The order of the low levels of He₄⁶⁺ (line, R = 1.25 bohr)

Two electrons move in the continuum around fixed nuclei: He(1), He(2), He(3) and He(4) lie on a line in that order, with spacing R, where R = 1.25. In atomic units Ĥ = h₁ + h₂ + 1/r₁₂, with h = −∇²/2 − 2/r_He(1) − 2/r_He(2) − 2/r_He(3) − 2/r_He(4). Energies omit the nuclear repulsion, 3·4/1.25 + 2·4/2.5 + 4/3.75 ≈ 13.867. The point group is D∞h, of whose rotations about the z axis only multiples of 45° are used to sort the states. Levels are numbered 1¹Σg⁺, 2¹Σg⁺, … in each sector. How much of their order can be proved?

Bounds are rounded outwards (lower ones down, upper ones up). Gaps come from the printed numbers.

The states of h below −2.14 are counted by the eigenvalues above 1 of its Birman–Schwinger kernel. Expanding that in 1540 Sturmians, with a bound on the rest, shows that eigenvalue number 16 is at most 0.956, so there are only 15: 4×σg + 3×σu + 2×πu + πg + δg. Gaussian orbitals |i⟩ approximate those, and πu + 2×σg + πg more allow for correlation. Bounds on their residuals prove h ≥ Σ eᵢ|i⟩⟨i| − 2.14(1 − P), where P projects on all 21. These are the main ones used below, with their radius about the centre of charge, their mean inverse distance from each kind of centre (which shows where they sit) and their e:

orbital | √⟨r²⟩ | ⟨1/r_He(1)⟩ | ⟨1/r_He(2)⟩ | e
1σg | 0.979 | 0.63 | 1.48 | −6.315
1σu | 1.40 | 0.86 | 1.18 | −5.562
2σg | 1.84 | 1.16 | 0.74 | −4.654
2σu | 1.78 | 1.03 | 1.03 | −4.048
1πu | 1.5 | 0.50 | 0.78 | −3.549
1πg | 2.0 | 0.55 | 0.62 | −2.889
3σg | 2.0 | 0.44 | 0.66 | −2.884

Without repulsion a configuration has its bare energy, the sum of its e. A state with an electron outside P is only known to lie above −6.315 − 2.14 = −8.455, a ceiling on every bound from these orbitals. Bazley's projection restores part of the repulsion: by Cauchy–Schwarz, 1/r₁₂ is at least the operator that is (Q r₁₂ Q)⁻¹ on a set Q of configurations and 0 elsewhere, so that replacement lowers every level. Here Q holds all 441 products, and the true Ĥ in the same space gives upper bounds (12 s). Each gap is relative to the level's distance below the one-electron ion at −6.314.

level | leading configuration (uncertified) | its bare energy | lower | upper | gap
1¹Σg⁺ | (1σg)² 92% | −6.315 − 6.315 = −12.630 | −11.720 | −11.670 | 0.93%
1³Σu⁺ | 1σg 1σu 98% | −6.315 − 5.562 = −11.877 | −11.311 | −11.299 | 0.24%
1¹Σu⁺ | 1σg 1σu 90% | −6.315 − 5.562 = −11.877 | −10.910 | −10.834 | 1.7%
2¹Σg⁺ | (1σu)² 56% | −5.562 − 5.562 = −11.124 | −10.448 | −10.385 | 1.5%
1³Σg⁺ | 1σg 2σg 98% | −6.315 − 4.654 = −10.969 | −10.424 | −10.408 | 0.39%
3¹Σg⁺ | 1σg 2σg 61% | −6.315 − 4.654 = −10.969 | −10.178 | −10.099 | 2.1%
2³Σu⁺ | 1σg 2σu 55% | −6.315 − 4.048 = −10.363 | −9.816 | −9.780 | 1.0%
2¹Σu⁺ | 1σg 2σu 47% | −6.315 − 4.048 = −10.363 | −9.738 | −9.646 | 2.8%
3³Σu⁺ | 1σu 2σg 55% | −5.562 − 4.654 = −10.216 | −9.666 | −9.623 | 1.3%
3¹Σu⁺ | 1σu 2σg 51% | −5.562 − 4.654 = −10.216 | −9.296 | −9.061 | 8.6%
1³Πu | 1σg 1πu 98% | −6.315 − 3.549 = −9.864 | −9.246 | −9.227 | 0.65%
1¹Πu | 1σg 1πu 95% | −6.315 − 3.549 = −9.864 | −9.159 | −9.116 | 1.5%
2³Σg⁺ | 1σu 2σu 98% | −5.562 − 4.048 = −9.610 | −9.059 | −9.014 | 1.7%
4¹Σg⁺ | 1σu 2σu 47% | −5.562 − 4.048 = −9.610 | −8.991 | −8.921 | 2.7%
1¹Πg | 1σg 1πg 69% | −6.315 − 2.889 = −9.204 | −8.731 | −8.715 | 0.67%
1³Πg | 1σg 1πg 80% | −6.315 − 2.889 = −9.204 | −8.709 | −8.688 | 0.88%
3³Σg⁺ | 1σg 3σg 99% | −6.315 − 2.884 = −9.199 | −8.685 | −8.662 | 0.98%
5¹Σg⁺ | 1σg 3σg 88% | −6.315 − 2.884 = −9.199 | −8.647 | −8.588 | 2.6%

The same calculation puts every other level at −8.518 or above, so exactly 8·1 + 2·2 + 6·3 + 2·6 = 42 states lie lower, counting each level's spin and spatial degeneracy. The proved order is 1¹Σg⁺ < 1³Σu⁺ < 1¹Σu⁺ < {2¹Σg⁺, 1³Σg⁺} < 3¹Σg⁺ < 2³Σu⁺ < {2¹Σu⁺, 3³Σu⁺} < {3¹Σu⁺, 1³Πu, 1¹Πu} < 2³Σg⁺ < 4¹Σg⁺ < 1¹Πg < 1³Πg < 3³Σg⁺ < 5¹Σg⁺, with chains of overlapping enclosures in braces. Within braces, 1³Πu lies below 1¹Πu.

Separate Temple–Lehmann bounds with correlated Gaussians narrow 1¹Σg⁺ to [−11.6762825, −11.6762419], 1³Σu⁺ to [−11.3004992, −11.3004660] and 1¹Σu⁺ to [−10.8457727, −10.8456953].

Where one configuration makes up at least half of both a triplet and a singlet of the same symmetry, the best of these enclosures test Hund's rule. The means are those of the pure configuration in each spin:

configuration | levels | ⟨r₁₂⟩ | ⟨1/r₁₂⟩ | singlet − triplet | lower level
1σg 1σu | 1³Σu⁺, 1¹Σu⁺ | 1.93, 1.15 | 0.602, 1.20 | [0.4546933, 0.4548039] | triplet
1σg 2σg | 1³Σg⁺, 3¹Σg⁺ | 1.97, 1.85 | 0.585, 0.802 | [0.230, 0.325] | triplet
1σu 2σg | 3³Σu⁺, 3¹Σu⁺ | 2.47, 1.60 | 0.535, 0.949 | [0.327, 0.605] | triplet
1σg 1πu | 1³Πu, 1¹Πu | 1.76, 1.57 | 0.666, 0.825 | [0.068, 0.130] | triplet
1σg 1πg | 1³Πg, 1¹Πg | 2.07, 2.04 | 0.571, 0.625 | [−0.043, −0.006] | singlet
1σg 3σg | 3³Σg⁺, 5¹Σg⁺ | 2.09, 2.06 | 0.551, 0.627 | [0.015, 0.097] | triplet